How much charge puts FBe¹²⁺'s 1sσ level at −50?

An electron in ℝ³ has H = −½Δ − λ(9/r_A + 4/r_B) in atomic units, with A and B fixed 0.2 apart. 1sσ is the lowest level with axial angular momentum 0. We enclose the coupling λ at which its energy is −50.

Bounds are rounded outwards (lower ones down, upper ones up), and the denominator ⟨P·WP⟩ is rounded down. Gaps come from the printed bounds.

Put ξ = (r_A+r_B)/0.2, η = (r_B−r_A)/0.2 and ψ = e^(−ξ)P(ξ,η). Times 2r_Ar_B, the equation becomes LP = λWP, with W = 2.6ξ + η ≥ 1.6 and
LP = −(ξ²−1)(P_ξξ − 2P_ξ) − 2ξ(P_ξ − P) − (1−η²)(P_ηη − P) + 2ηP_η.
L is symmetric for the weight e^(−2ξ), under which ξ and η are independent, with ⟨ξ⟩ = 3/2, ⟨ξ²⟩ = 5/2, ⟨ξ³⟩ = 19/4, ⟨ξ⁴⟩ = 21/2, ⟨η²⟩ = 1/3, ⟨η⁴⟩ = 1/5, ⟨η⁶⟩ = 1/7 and ⟨η⁸⟩ = 1/9.

λ is the lowest eigenvalue of this problem, and Temple's bound needs a floor ρ under the second. The values of 1/λ are the eigenvalues of the attraction relative to −½Δ + 50. For one charge Z they are (1/10)Z times 1 (once), 1/2, 1/3, …, from hydrogen's levels at m = 0. By Weyl's inequality, the sum's second is at most A's second plus B's first. So 1/λ₂ ≤ (9/10)(1/2) + (2/5)(1), and ρ = 20/17 will do. Adding the two top ones already gives λ ≥ 10/13.

L acts as
L(1) = 1 + 2ξ − η²,
L(η) = 3η + 2ξη − η³,
L(η²) = −2 + 7η² + 2ξη² − η⁴,
L(ξ) = −2 − ξ + 4ξ² − ξη²,
so P = 12 + ξ + 6η + 3η² has LP = 4 + 23ξ + 18η + 4ξ² + 12ξη + 9η² + 5ξη² − 6η³ − 3η⁴ and WP = 31.2ξ + 12η + 2.6ξ² + 16.6ξη + 6η² + 7.8ξη² + 3η³.
Then ⟨P·LP⟩/⟨P·WP⟩ ≈ 852.981/951.570, the mean, is between 0.8963 and 0.8964, so λ ≤ 0.8964. The residual f = LP − 0.9WP is
4 − 5.08ξ + 7.2η + 1.66ξ² − 2.94ξη + 3.6η² − 2.02ξη² − 8.7η³ − 3η⁴.
Averaged over η, f² is about 24.343 − 57.181ξ + 51.617ξ² − 19.101ξ³ + 2.7556ξ⁴, and its exact coefficients give ⟨f²⟩ ≤ 5.82. The variance is at most ⟨f²/W⟩/⟨P·WP⟩, and W ≥ 1.6 puts that under 5.82/(1.6×951.570) ≤ 0.00383. Temple's bound, mean − variance/(ρ − mean), is λ ≥ 0.8963 − 0.00383/(20/17 − 0.8964) ≥ 0.882.

Goerisch's device recovers what W ≥ 1.6 wastes: for any polynomial w, ⟨f²/W⟩ ≤ 2⟨fw⟩ − ⟨Ww²⟩ + ⟨(f−Ww)²⟩/1.6. From 3.64 at w = 0, the best w of degrees (0,1) in ξ and η gives 2.34 (λ ≥ 0.8875), (1,2) gives 1.85 (λ ≥ 0.8893), (1,4) gives 1.33 (λ ≥ 0.8913), (2,6) gives 1.20 (λ ≥ 0.8917) and (4,8) gives 1.16 (λ ≥ 0.8919).

At w = 0, dropping any term but the 12 from 12 + ξ + 6η + 3η² leaves [0.721, 0.935] without 6η, [0.807, 0.903] without 3η² and [0.874, 0.897] without ξ.

Lehmann's method maximizes Temple's bound over all P of given degrees in ξ and η, still with ρ = 20/17. The small w has the same degrees as P, and the large w, which the gap refers to, one more in ξ and two more in η. Each row raises whichever degree turns out to help more.
degrees | λ ≥ (small w) | λ ≥ (large w) | λ ≤ | gap/λ | time
(0,0) | 0.668 | 0.812 | 0.941 | 14% | 2 ms
(0,1) | 0.808 | 0.857 | 0.904 | 5.3% | 3 ms
(0,2) | 0.8787 | 0.8882 | 0.8963 | 0.91% | 4 ms
(1,2) | 0.8898 | 0.8924 | 0.8952 | 0.31% | 10 ms
(1,3) | 0.89384 | 0.89443 | 0.89495 | 0.058% | 20 ms
(2,3) | 0.89457 | 0.89474 | 0.89491 | 0.019% | 50 ms
(2,4) | 0.894784 | 0.894846 | 0.894902 | 0.0063% | 70 ms
(3,4) | 0.894876 | 0.894887 | 0.894899 | 0.0013% | 0.1 s
(4,4) | 0.8948909 | 0.8948946 | 0.8948982 | 0.00040% | 0.2 s

By scaling, charges 9 and 4 at the distance 0.2λ have the energy (−50)/λ². By the virial theorem, distance times energy falls as they part, so FBe¹²⁺ at 0.2 has 1sσ below (−50)/0.894899 ≤ −55.87.